Grand potential of free fermions on the fluorite net with two types of bond at T = 1

The infinite fluorite net has sites A, B and C in each cell (r₁,r₂,r₃). With a bare letter meaning cell 0, the bonds of type 1 are the translates of A–B, A–B(−1,0,0), B–C and B–C(−1,0,0); those of type 2 are the translates of A–B(0,−1,0), A–B(0,0,−1), B–C(0,−1,0) and B–C(0,0,−1). Spinless fermions hop with the one-particle matrix h, whose elements are −3 on type 1 and −1 on type 2, with site energies −1 on A, C and 1 on B measured from the chemical potential. With Boltzmann's constant 1, bound W = −1/6 − T ln 2 − Ω, where Ω is the grand potential per site.

Bounds are rounded outwards (lower ones down, upper ones up), and the gaps between them come from the printed numbers. The factor by which the site weights grow is rounded up to a multiple of 1/2.

Over h's eigenvalues ε, Ω = ⟨ε⟩/2 − T⟨ln 2cosh(ε/2T)⟩. So W is the mean of g(x) = ln cosh((1/2)√x) over the spectrum of x = h². As a sum of T ln(1 + x/ν²) over Matsubara frequencies ν, g has derivatives of alternating sign. The absolute entries of h map the site weights (5, 7, 5) to (61, 87, 61), at most 25/2 times as much, so x ≤ 625/4. The site energies anticommute with the hopping, so x ≥ 1.

Summing the squares in a row of hᵏ gives the diagonal of h²ᵏ.
At A and C, h²: 2×3² + 3×1² = 21; h⁴: 21² + 18² + 4×9² + 4×6² + 8×3² + 2² + 4×1² = 1313; h⁶: 2×189² + 2×79² + 2×54² + 6×36² + 21² + 5×18² + 6×12² + 4×9² + 8×6² + 8×3² + 3×2² + 4×1² = 101157.
At B, h²: 4×3² + 5×1² = 41; h⁴: 41² + 2×18² + 8×6² + 2×2² = 2625; h⁶: 4×189² + 4×79² + 4×54² + 41² + 12×36² + 10×18² + 12×12² + 16×6² + 6×2² = 202313; h⁸: 2625² + 2×1620² + 8×732² + 2×324² + 2×308² + 8×216² + 6×144² + 8×72² + 8×36² + 8×24² + 2×4² = 17379841.

For k = 0, 1, …, the moments mₖ = ⟨xᵏ⟩ begin 1, 83/3, 5251/3, 404627/3, 11586561, 3215922643/3, 314066604163/3. The means of (625/4 − x)xᵏ begin 1543/12, 30871/12, 1663367/12, 113853143/12, 8861111303/12, 251228411741/4. Those of (x − 1)xᵏ begin 80/3, 5168/3, 399376/3, 34355056/3, 3181162960/3, 103616893840, and with both factors 2444, 408124/3, 9349148, 728938180.

A Gauss, Radau or Lobatto rule replaces the spectrum by a few weighted nodes with the same moments up to order K, fixing none, one or both ends of x's range as nodes. The others are the roots of a polynomial that is orthogonal under the weight which vanishes at those ends. The rule integrates a Hermite interpolant of g, whose remainder has one sign, so rules with a node at 1 give lower bounds and the others upper bounds.
K = 1: Lobatto gives 0.8282 g(1) + (320/1863) g(625/4) ≈ 0.099 + 0.954, so W ≥ 1.053.
   Gauss gives g(83/3), so W ≤ 1.942.
K = 2: Radau gives (277/477) g(1) + (200/477) g(323/5) ≈ 0.070 + 1.394, so W ≥ 1.464.
   Radau gives 0.94378 g(20.007) + 0.05622 g(625/4) ≈ 1.4673 + 0.3124, so W ≤ 1.780.
K = 3: Lobatto gives 0.5402 g(1) + 0.444493 g(55.6634) + 0.01526 g(625/4) ≈ 0.06489 + 1.35029 + 0.08480, so W ≥ 1.499.
   Gauss, from the roots of 277x² − 24314x + 187845, gives 0.7296 g(8.561) + 0.2704 g(79.22) ≈ 0.600 + 1.016, so W ≤ 1.616.
K = 4: Radau, from the roots of 5119x² − 668388x + 17622793, gives 0.4771 g(1) + 0.38287 g(36.658) + 0.14007 g(93.912) ≈ 0.0573 + 0.8946 + 0.5816, so W ≥ 1.533.
   Radau, from the roots of x² − 77.051x + 463.55, gives 0.6785 g(6.578) + 0.3151 g(70.47) + 0.006399 g(625/4) ≈ 0.450 + 1.104 + 0.036, so W ≤ 1.590.

Gaps are relative to the last row's midpoint, W ≈ 1.55, and some odd K are skipped.
K | W ≥ | W ≤ | gap/W
5 | 1.539 | 1.563 | 1.5%
6 | 1.545 | 1.558 | 0.84%
7 | 1.5470 | 1.5524 | 0.35%
8 | 1.5485 | 1.5514 | 0.19%
10 | 1.54913 | 1.54985 | 0.046%
12 | 1.54929 | 1.54948 | 0.012%
14 | 1.549334 | 1.549382 | 0.0031%
These rules and 14 exact moments took 0.4 s. The high-temperature series begins 83/24 − 5251/576 + 404627/8640 − 9379597/30720 ≈ −264.2, with growing terms. Over a range of T, K = 8 gives:
T | W ≥ | W ≤
4 | 0.755052 | 0.755053
2 | 1.182808 | 1.182860
1 | 1.5485 | 1.5514
1/2 | 1.790 | 1.808
1/4 | 1.939 | 1.969

Now reverse the hopping's sign on the B–C(−1,0,0) and A–B(0,0,−1) bonds.
At A and C, h²: 2×3² + 3×1² = 21; h⁴: 21² + 4×9² + 2×6² + 8×3² + 4×1² = 913; h⁶: 2×129² + 2×59² + 21² + 6×18² + 4×9² + 8×6² + 8×3² + 4×1² = 43317.
At B, h²: 4×3² + 5×1² = 41; h⁴: 41² + 4×6² = 1825; h⁶: 4×129² + 4×59² + 41² + 12×18² + 16×6² = 86633.
The moments become 1, 83/3, 1217, 173267/3, 2883201, 449333843/3, …, first differing at m₂. With the same K for both models, it takes K = 3 to prove that this lowers Ω, by W ≥ 1.674 against the old bound, W ≤ 1.616.